Onsager's lower bound for Kr²⁵⁺

Kr²⁵⁺ (sodium-like krypton) has 11 electrons and a fixed nucleus, with H = Σᵢ(−½∇ᵢ² − 36/rᵢ) + W (continuum, nonrelativistic, atomic units), where W sums 1/rᵢⱼ over 55 pairs. Bound its lowest energy E by replacing W with a one-electron potential.

Bounds are rounded outwards (lower ones down, upper ones up). Gaps and percentages come from the printed numbers.

The Hartree–Fock determinant [Ne] 3s ²S gives E ≤ −2335.4. Its repulsion, 309.9, is a spherical Hartree energy of 369.2 less X = 59.3 for exchange and self-interaction. Dropping W leaves hydrogenic shells with 2, 8 and 1 electrons, so E ≥ −36²(2/2 + 8/8 + 1/18) = −2664.0.

Smear each electron into a unit cloud ∝ exp(−|x − xᵢ|²/s²). By Newton's theorem two clouds repel by at most 1/rᵢⱼ, and the 11 clouds minus any screening charge σ have positive Coulomb energy, a square that we drop. If σ is a sum of Gaussians with charges q and radii a,

W ≥ Σᵢu(rᵢ) − D,  u(r) = Σq erf(r/√(a² + s²))/r − 1/(√(2π)s),  D = ΣΣqq′/√(π(a² + a′²)).

The electrons are now independent, so E is at least the sum of the 11 lowest levels of −½∇² − 36/r + u, less D. One Gaussian, with q = 10.1, a = 0.13 and s = 0.063, makes u = 10.1 erf(r/√0.020869)/r − 1/(0.063√(2π)) and D = 10.1²/(0.13√(2π)) ≤ 313.05. Sturm counts bound the levels from below, per electron: 1s² −578.16, 2s² −114.60, 2p⁶ −109.43, 3s −49.78, so E ≥ −2091.88 − 313.05 ≥ −2405.0.

Mean radii run from 0.042 to 0.45, so let each electron take, at each r, the allowed s that makes u largest. Each row refits the parameters (the first four rows start from the later ones), and its gap is measured from −2335.4.

Gaussians in σ | total charge | allowed widths | E ≥ | gap | gap/X | seconds
1 | 10.1 | 0.063 | −2405.0 | 69.6 | 1.17 | 0.9
3 | 10.9 | 0.061 | −2402.9 | 67.5 | 1.14 | 0.7
3 | 10.8 | 0.043, 0.089 | −2393.0 | 57.6 | 0.971 | 0.7
3 | 11 | 0.037, 0.065, 0.12 | −2389.6 | 54.2 | 0.914 | 0.8
1 | 9.9 | all | −2392.7 | 57.3 | 0.966 | 0.5
2 | 10.6 | all | −2386.3 | 50.9 | 0.858 | 0.8
3 | 11 | all | −2385.9 | 50.5 | 0.852 | 2

Of the first row's gap, more Gaussians alone remove 3.0%, free widths alone 18%, and both 27%.

With the single width 0.061, (q, a) = (1.5, 0.065), (7.4, 0.14), (2, 0.31) gives D ≤ 315.93 and, per electron, the lower bounds 1s² −577.03, 2s² −114.33, 2p⁶ −109.26, 3s −48.65, so E ≥ −2086.93 − 315.93 ≥ −2402.9.

The last row's (q, a) = (1.8, 0.043), (6.2, 0.13), (3, 0.29) gives D ≤ 339.20 (the unrounded sum of self-energies near 30.1, 118, 12.4 and cross terms near 92.0, 20.8, 66.0). At a few radii, with one term for each Gaussian and the smeared electron's self-energy last, adding the terms as rounded:

r | best s | u(r) | screened charge 36 − ru
0.02 | 0.030 | 37 + 52 + 12 − 13 = 88 | 34.2
0.05 | 0.037 | 28.3 + 49.5 + 11.5 − 10.8 = 78.5 | 32.1
0.1 | 0.055 | 17.2 + 42.4 + 11.0 − 7.3 = 63.3 | 29.7
0.2 | 0.094 | 8.9 + 28.6 + 9.7 − 4.2 = 43.0 | 27.4
0.5 | 0.25 | 3.58 + 12.25 + 5.61 − 1.60 = 19.84 | 26.1
1 | 0.52 | 1.79 + 6.15 + 2.95 − 0.77 = 10.12 | 25.9

Its lowest levels, beside those of the bare nucleus:

subshell | electrons | −36²/2n² | level ≥ | running sum
1s | 2 | −648 | −567.22 | −1134.44
2s | 2 | −162 | −112.36 | −1359.16
2p | 6 | −162 | −107.18 | −2002.24
3s | 1 | −72.0 | −44.45 | −2046.69

So E ≥ −2046.69 − 339.20 ≥ −2385.9, and the gap of 50.5 is 2.2% of the upper bound's size and 16% of the repulsion. Deleting each Gaussian in turn, without refitting, costs 26, 116 and 12.

Evaluating each step in the determinant splits the gap (uncertified):

source | first row | last row
smearing | 35.9 | 23.6
square: clouds about their mean | 30.7 | 26.3
square: that mean minus σ | 2.2 | 0.1
the rest: orbital relaxation, mesh and rounding | 0.8 | 0.5

The hole energy, u minus the potential of σ, stands in for exchange. Per electron:

orbital | ⟨r⟩ | s there | exchange | hole energy | ratio
1s | 0.042 | 0.035 | −12.1 | −18.2 | 1.5
2s | 0.18 | 0.085 | −4.33 | −7.56 | 1.7
2p | 0.16 | 0.077 | −4.18 | −8.55 | 2.0
3s | 0.45 | 0.22 | −1.30 | −3.10 | 2.4

Summed over the determinant's electrons, hole energies overshoot exchange by 12, 33 and 1.8 in shells n = 1, 2 and 3. The gap is 1.2 times the 3s orbital's binding energy, 43.6.